Closed-form bounds for a 15-site piece of the square lattice in the Hubbard model

The sites, with one orbital each, lie on a square grid:

                 1
 2   3       4   5
 6   7   8   9  10  11
        12  13  14  15

The 19 nearest-neighbour bonds are 2–3, 4–5, 6–7–8–9–10–11, 12–13–14–15, 1–5, 2–6, 3–7, 4–9, 5–10, 8–12, 9–13, 10–14 and 11–15. The Hamiltonian is H = −t Σ hᵢⱼ + U Σ nᵢ↑nᵢ↓, where hᵢⱼ = Σσ (c†ᵢσ cⱼσ + h.c.) hops along a bond. Here t = 1 and U = 4, so energies are in units of t.

We bracket E₀, the lowest energy of this finite lattice model with 15 electrons, from the bond graph and its spectrum. Working figures are rounded, while bounds come from interval arithmetic.

Bounds are rounded outwards (lower ones down, upper ones up), and working figures to the nearest. Gaps and percentages come from the printed bounds, and a percentage after “at least” is rounded down.

The graph is bipartite, with the eight sites 1, 3, 4, 6, 8, 10, 13 and 15 on one sublattice and seven on the other, so by Lieb's theorem the ground state has spin 1/2. Its adjacency matrix A has three zero eigenvalues, and the others are ±x, where y = x² solves y⁶ − 19y⁵ + 127y⁴ − 373y³ + 478y² − 216y + 30 = 0. So x = 2.9014, 2.1847, 1.6417, 1.5544, 0.6583 and 0.5144. Dropping the repulsion gives E₀ ≥ −2Σx ≥ −18.910.

Langer and Mattis's bound splits H − 15 by spin, into two copies of Tσ + Σsᵢ(nᵢσ − ½), where Tσ is one spin's hopping and sᵢ = 2nᵢ,−σ − 1 = ±1 is conserved. With s the diagonal matrix of those signs, each is at least −½tr√(A² + 1 − (As + sA)). Changing sign on one sublattice reverses only the last term, so by concavity it can be dropped:
E₀ ≥ 15 − tr√(A² + 1) ≈ 15 − 2(3.0689 + 2.4027 + 1.9223 + 1.8483 + 1.1972 + 1.1245) − 3×1 = −11.1278, and the certified bound is E₀ ≥ −11.128.

Counting closed walks avoids the eigenvalues. From tr A² = 38, Jensen's inequality gives E₀ ≥ 15 − 15√(38/15 + 1) ≥ −13.196. The graph has 19 bonds, 34 two-bond paths, 62 three-bond paths, 13 three-armed stars, five 4-cycles, 19 tailed 4-cycles and three 6-cycles, so tr A⁴ = 2×19 + 4×34 + 8×5 = 214 and tr A⁶ = 2×19 + 12×34 + 6×62 + 12×13 + 48×5 + 12×19 + 12×3 = 1478. The Gauss rule with these moments of y = x² has nodes at the roots of 883y² − 7019y + 5184, 0.824 and 7.125, with weights 10.931 and 4.069. It can only overestimate √(y + 1), whose fourth derivative is negative, so E₀ ≥ −11.362, which recovers 89% of the 2.068 that Jensen lost.

For upper bounds, let the two spins fill the negative levels of −A with opposite staggered potentials ±Δ. At Δ = 1.6, with ω = √(x² + Δ²), each eigenvalue ±x contributes −x²/ω to the hopping energy and Δ/ω to the total staggered moment.

x | eigenvalues | ω | x²/ω | Δ/ω
2.9014 | 2 | 3.313 | 2.541 | 0.483
2.1847 | 2 | 2.708 | 1.763 | 0.591
1.6417 | 2 | 2.292 | 1.176 | 0.698
1.5544 | 2 | 2.231 | 1.083 | 0.717
0.6583 | 2 | 1.730 | 0.250 | 0.925
0.5144 | 2 | 1.681 | 0.157 | 0.952
0.0000 | 3 | 1.600 | 0.000 | 1.000

The hopping energy is −13.940, and the moment per site is m = 0.7821. Each site's double occupancy is (1 − mᵢ²)/4, and uneven moments only lower the total, so this spin-density wave's repulsion is at most 15(1 − m²) ≈ 5.825, and E₀ ≤ −8.115. A self-consistent unrestricted determinant reaches −8.157, with |n↑ − n↓| = 0.88 (1), 0.82 (3, 6), 0.81 (2, 4, 11, 12, 15), 0.74 (14), 0.73 (13), 0.72 (7, 8), 0.71 (5), 0.70 (10) and 0.69 (9) on the sites in brackets.

A product of singlets puts the two-electron ground state on 2–6, 3–7, 4–5, 8–12, 9–13, 10–14 and 11–15 (2 − √8 = −0.8284 each), and leaves one electron on site 1. The other 12 bonds average to zero, so E₀ ≤ −5.798.

With the unrestricted determinant, −11.128 ≤ E₀ ≤ −8.157, a gap of 36% of that state's binding energy from separate sites. A matrix-product state of bond dimension 200 reaches −9.317, so at least 39% of that gap is on the upper side. Redoing the closed-form constructions at other U gives:

U | E₀ ≥ | ≤ spin-density wave | ≤ product of singlets | gap to the best of these
0.5 | −17.496 | −17.125 | −12.358 | 2.2%
1 | −16.245 | −15.388 | −10.930 | 5.6%
2 | −14.157 | −12.281 | −8.652 | 15%
8 | −7.554 | −4.538 | −3.304 | 66%
16 | −4.403 | −2.346 | −1.723 | 88%